A ferromagnet with one antiferromagnetic bond on a cube

For spins ½, Dᵢⱼ = 1/4 − Sᵢ·Sⱼ projects a pair on its singlet. Up to which K is the polarized state, of energy 0, a ground state?
  (a) H = 2D₁₂ + 3D₁₄ + D₁₅ + D₂₃ + 2D₂₆ + 3D₃₄ + 2D₃₇ + 3D₄₈ + 2D₅₈ + 2D₆₇ + D₇₈ − K·D₅₆
  (b) H = 2D₁₂ + 3D₁₅ + 3D₂₃ + 3D₂₆ + 3D₃₄ + 2D₃₇ + 3D₄₈ + 3D₅₆ + 2D₅₈ + 3D₆₇ + 3D₇₈ − K·D₁₄

Bounds are rounded outwards (lower ones down, upper ones up).

(a) By the octopus inequality of Caputo, Liggett and Richthammer, a star of positive couplings obeys Σᵢ JᵢDₖᵢ ≥ Σ JᵢJⱼDᵢⱼ/ΣJ, summed over the pairs of its ends, just as a star of conductances equals a mesh. Remove sites 1, 3, 8, 4, 2 and 7 in turn:
  2D₁₂ + 3D₁₄ + D₁₅ ≥ D₂₄ + (1/3)D₂₅ + (1/2)D₄₅
  D₂₃ + 3D₃₄ + 2D₃₇ ≥ (1/2)D₂₄ + (1/3)D₂₇ + D₄₇, making (3/2)D₂₄
  3D₄₈ + 2D₅₈ + D₇₈ ≥ D₄₅ + (1/2)D₄₇ + (1/3)D₅₇, making (3/2)D₄₅ and (3/2)D₄₇
  (3/2)D₂₄ + (3/2)D₄₅ + (3/2)D₄₇ ≥ (1/2)D₂₅ + (1/2)D₂₇ + (1/2)D₅₇, making (5/6)D₂₅, (5/6)D₂₇ and (5/6)D₅₇
  (5/6)D₂₅ + 2D₂₆ + (5/6)D₂₇ ≥ (5/11)D₅₆ + (25/132)D₅₇ + (5/11)D₆₇, making (45/44)D₅₇ and (27/11)D₆₇
  (45/44)D₅₇ + (27/11)D₆₇ ≥ (135/187)D₅₆, making (20/17)D₅₆
So H ≥ (20/17 − K)D₅₆, whatever the number of flipped spins.

One flipped spin with amplitudes cᵢ has 2⟨ψ|Dᵢⱼ|ψ⟩ = (cᵢ − cⱼ)². Take the network's voltages, in reverse order: c₅ = 17, c₆ = 0,
  c₇ = (12c₆ + 5c₅)/17 = 5
  c₂ = (12c₆ + 5c₅ + 5c₇)/22 = 5
  c₄ = (c₂ + c₅ + c₇)/3 = 9
  c₈ = (3c₄ + 2c₅ + c₇)/6 = 11
  c₃ = (c₂ + 3c₄ + 2c₇)/6 = 7
  c₁ = (2c₂ + 3c₄ + c₅)/6 = 9
Then 2⟨ψ|H|ψ⟩ = 2·4² + 8² + 2² + 2·5² + 3·2² + 2·2² + 3·2² + 2·6² + 2·5² + 6² − 17²K = 340 − 289K. The threshold is exactly K = 20/17 ≈ 1.1765.

Subtracting the mean of c leaves this unchanged, and makes the squared norm 671 − 63²/8 = 1399/8. At K = 2, then, the ground-state energy is at least 20/17 − 2 = −14/17 ≥ −0.8236 and at most (340 − 578)/(2·(1399/8)) = −952/1399 ≤ −0.6804. Numerically (uncertified) it is −0.706.

(b) Remove sites 2, 5, 7, 6, 3 and 8 in turn:
  2D₁₂ + 3D₂₃ + 3D₂₆ ≥ (3/4)D₁₃ + (3/4)D₁₆ + (9/8)D₃₆
  3D₁₅ + 3D₅₆ + 2D₅₈ ≥ (9/8)D₁₆ + (3/4)D₁₈ + (3/4)D₆₈, making (15/8)D₁₆
  2D₃₇ + 3D₆₇ + 3D₇₈ ≥ (3/4)D₃₆ + (3/4)D₃₈ + (9/8)D₆₈, making (15/8)D₃₆ and (15/8)D₆₈
  (15/8)D₁₆ + (15/8)D₃₆ + (15/8)D₆₈ ≥ (5/8)D₁₃ + (5/8)D₁₈ + (5/8)D₃₈, making (11/8)D₁₃, (11/8)D₁₈ and (11/8)D₃₈
  (11/8)D₁₃ + 3D₃₄ + (11/8)D₃₈ ≥ (33/46)D₁₄ + (121/368)D₁₈ + (33/46)D₄₈, making (627/368)D₁₈ and (171/46)D₄₈
  (627/368)D₁₈ + (171/46)D₄₈ ≥ (1881/1610)D₁₄, making (66/35)D₁₄
So H ≥ (66/35 − K)D₁₄.

The voltages are c₁ = 35, c₄ = 0,
  c₈ = (24c₄ + 11c₁)/35 = 11
  c₃ = (24c₄ + 11c₁ + 11c₈)/46 = 11
  c₆ = (c₁ + c₃ + c₈)/3 = 19
  c₇ = (2c₃ + 3c₆ + 3c₈)/8 = 14
  c₅ = (3c₁ + 3c₆ + 2c₈)/8 = 23
  c₂ = (2c₁ + 3c₃ + 3c₆)/8 = 20
Then 2⟨ψ|H|ψ⟩ = 2·15² + 3·12² + 3·9² + 3·1² + 3·11² + 2·3² + 3·11² + 3·4² + 2·12² + 3·5² + 3·3² − 35²K = 2310 − 1225K. The threshold is exactly K = 66/35 ≈ 1.8857.

The squared norm becomes 2953 − 133²/8 = 5935/8. At K = 2, then, the ground-state energy is at least 66/35 − 2 = −4/35 ≥ −0.1143 and at most (2310 − 2450)/(2·(5935/8)) = −112/1187 ≤ −0.0943. Numerically it is −0.095.